⁵⁰Cr in the d3/2–f7/2 shell model with a surface delta force

⁵⁰Cr is modelled as eight protons and ten neutrons outside an inert ³²S core, in the finite basis of the orbits 0d3/2 and 0f7/2 at ε = 0 and 2.9 MeV. They interact only through the surface delta force −4πA δ(Ω₁₂), with all radial integrals set to 1 and A = 0.8 MeV for pairs of isospin 0 and 0.6 MeV for isospin 1. Bound the ground-state energy E, the lowest of 2,944 levels.

Bounds are rounded outwards (lower ones down, upper ones up). Gaps come from the printed numbers.

Diagonal elements of the interaction V, in MeV:
d3/2–d3/2, J = 0…3: −1.20, −0.96, −0.24, −0.96
d3/2–f7/2, J = 2…5: −2.74, −0.91, −0.61, −1.16 (T = 0) and 0, −0.23, 0, −0.73 (T = 1)
f7/2–f7/2, J = 0…7: −2.40, −1.68, −0.57, −0.79, −0.28, −0.75, −0.14, −1.31
Between J = 0 pairs in d3/2, f7/2, V ≈ [−1.20, −1.70; −1.70, −2.40].

Average over all determinants of protons (d3/2)⁴ (f7/2)⁴, neutrons (d3/2)⁴ (f7/2)⁶. Pair counts times means of the unrounded V, isospin 0 then 1, are 10·(−0.9600) + 18·(−0.4000) for d3/2–d3/2, 20·(−1.2000) + 60·(−0.3000) for d3/2–f7/2 and 13.5·(−1.0667) + 31.5·(−0.3429) for f7/2–f7/2. With Σε = 29, this centroid, which E can't exceed, is about −55.00.

H is the sum over 153 pairs of V + (ε₁ + ε₂)/17, whose lowest eigenvalues, with their (J, T), are at least −3.380 (0⁺, 1), −2.573 (2⁻, 0), −2.268 (1⁺, 0), −1.161 (3⁺, 0), −0.994 (5⁻, 0), −0.965 (7⁺, 0) and −0.744 (3⁻, 0). So E ≥ 153·(−3.380) ≥ −517.14. By Yang's bound one pair state holds at most 18·8/(2·24) = 3 pairs, so filling the multiplets gives E ≥ 9·(−3.380) + 15·(−2.573) + 9·(−2.268) + 21·(−1.161) + 33·(−0.994) + 45·(−0.965) + 21·(−0.744) ≥ −205.66.

Minimizing ⟨H⟩ over two-body density matrices that obey necessary conditions gives a lower bound. Coupled to good angular momentum, the matrix has 24 entries, with ⟨T²⟩ ≥ 2. D, Q and G require ⟨O†O⟩ ≥ 0 for O = aa, a†a† and a†a, and T1 and T2 require ⟨O†O + OO†⟩ ≥ 0 for a†a†a† and a†a†a, in blocks labelled by the rank, parity and isospin of O. Where a row's optimum clearly violates a block not yet imposed, one is named. The last row gives up isospin averaging, to fix exactly Z = 8 valence protons.
conditions | blocks, largest size | E ≥ | gap | violated eigenvalue | time
D | 16, 2 | −517.14 | 6283% | G(1⁺, 0): −14 | 9 ms
DQ | 32, 2 | −95.91 | 465% | G(1⁺, 0): −1.2 | 20 ms
DG | 40, 2 | −65.98 | 52% | Q(5⁺, 0): −0.19 | 20 ms
DQG | 56, 2 | −64.92 | 37% | T2(9/2⁻, 1/2): −0.088 | 30 ms
+T1 | 89, 7 | −64.92 | 37% | T2(9/2⁻, 1/2): −0.088 | 60 ms
+T2 | 128, 20 | −62.82 | 8.0% | – | 0.2 s
+sharp Z | 142, 40 | −62.47 | 3.2% | – | 0.5 s
From above, Hartree–Fock (0.1 s) gives −58.15 and diagonalization in the better parity sector (1,476 states, 0.2 s) gives −62.24. So −62.47 ≤ E ≤ −62.24 MeV, with the lower bound from the +sharp Z row, whose own certificate isn't printed. Gaps to that upper bound are shares of 7.24 MeV, the trial state's gain below the centroid.

In the trial state, the DQG certificate's squares make up its gap of 2.68 MeV (G 75%, Q 25%). Of its 24 G blocks, these matter most. Listed, from unrounded values, are the lowest eigenvalue at the DQ optimum, the MeV lost if the block is dropped, its squares' value in the trial state, and the main transitions in its leading square.
block | eigenvalue | loss | value | transitions
(1⁺, 0) | −1.18 | 3.4 | 0.03 | 54% d3/2→d3/2, 46% f7/2→f7/2
(3⁺, 0) | −1.18 | 1.9 | 0.07 | 93% f7/2→f7/2, 7% d3/2→d3/2
(5⁺, 0) | −1.18 | 1.2 | 0.13 | 100% f7/2→f7/2
(1⁺, 1) | −0.20 | 0.30 | 0.90 | 59% f7/2→f7/2, 41% d3/2→d3/2
(5⁻, 0) | −0.86 | 0.11 | 0.05 | 73% f7/2→d3/2, 27% d3/2→f7/2
(2⁻, 0) | −0.86 | 0.094 | 0.06 | 82% f7/2→d3/2, 18% d3/2→f7/2
(2⁻, 1) | −0.14 | 0.072 | 0.68 | 83% f7/2→d3/2, 17% d3/2→f7/2
(4⁻, 0) | −0.86 | 0.053 | 0.08 | 84% f7/2→d3/2, 16% d3/2→f7/2

The orbits' occupations (uncertified), and the number of pairs in the fullest J = 0 isotriplet, with I the total spin:
optimum | d3/2 | f7/2 | pairs | ⟨I²⟩
DQ | 6.71 | 11.29 | 16.41 | −316.2
DQG | 7.24 | 10.76 | 4.09 | 0.0
+T1 | 7.24 | 10.76 | 4.09 | 0.0
+T2 | 7.43 | 10.57 | 3.77 | 0.8
Hartree–Fock | 8.00 | 10.00 | 3.00 | 19.0
diagonalization | 7.56 | 10.44 | 3.79 | 0

Neighbouring nuclei, with the same H, have these two lower bounds and upper bound:
nucleus | DQG | +T2, proton number fixed exactly | E ≤
⁴⁸Cr | −55.89 | −53.00 | −52.71
⁴⁹Cr | −60.47 | −57.80 | −55.98
⁵⁰Cr | −64.92 | −62.47 | −62.24
⁵¹Cr | −68.42 | −66.12 | −65.42
Removing a neutron from ⁵⁰Cr changes E by 4.44 to 6.49 MeV. E(⁴⁹Cr) + E(⁵¹Cr) − 2E(⁵⁰Cr) is between 0.56 and 3.54, so ⁵⁰Cr lies below its neighbours' mean.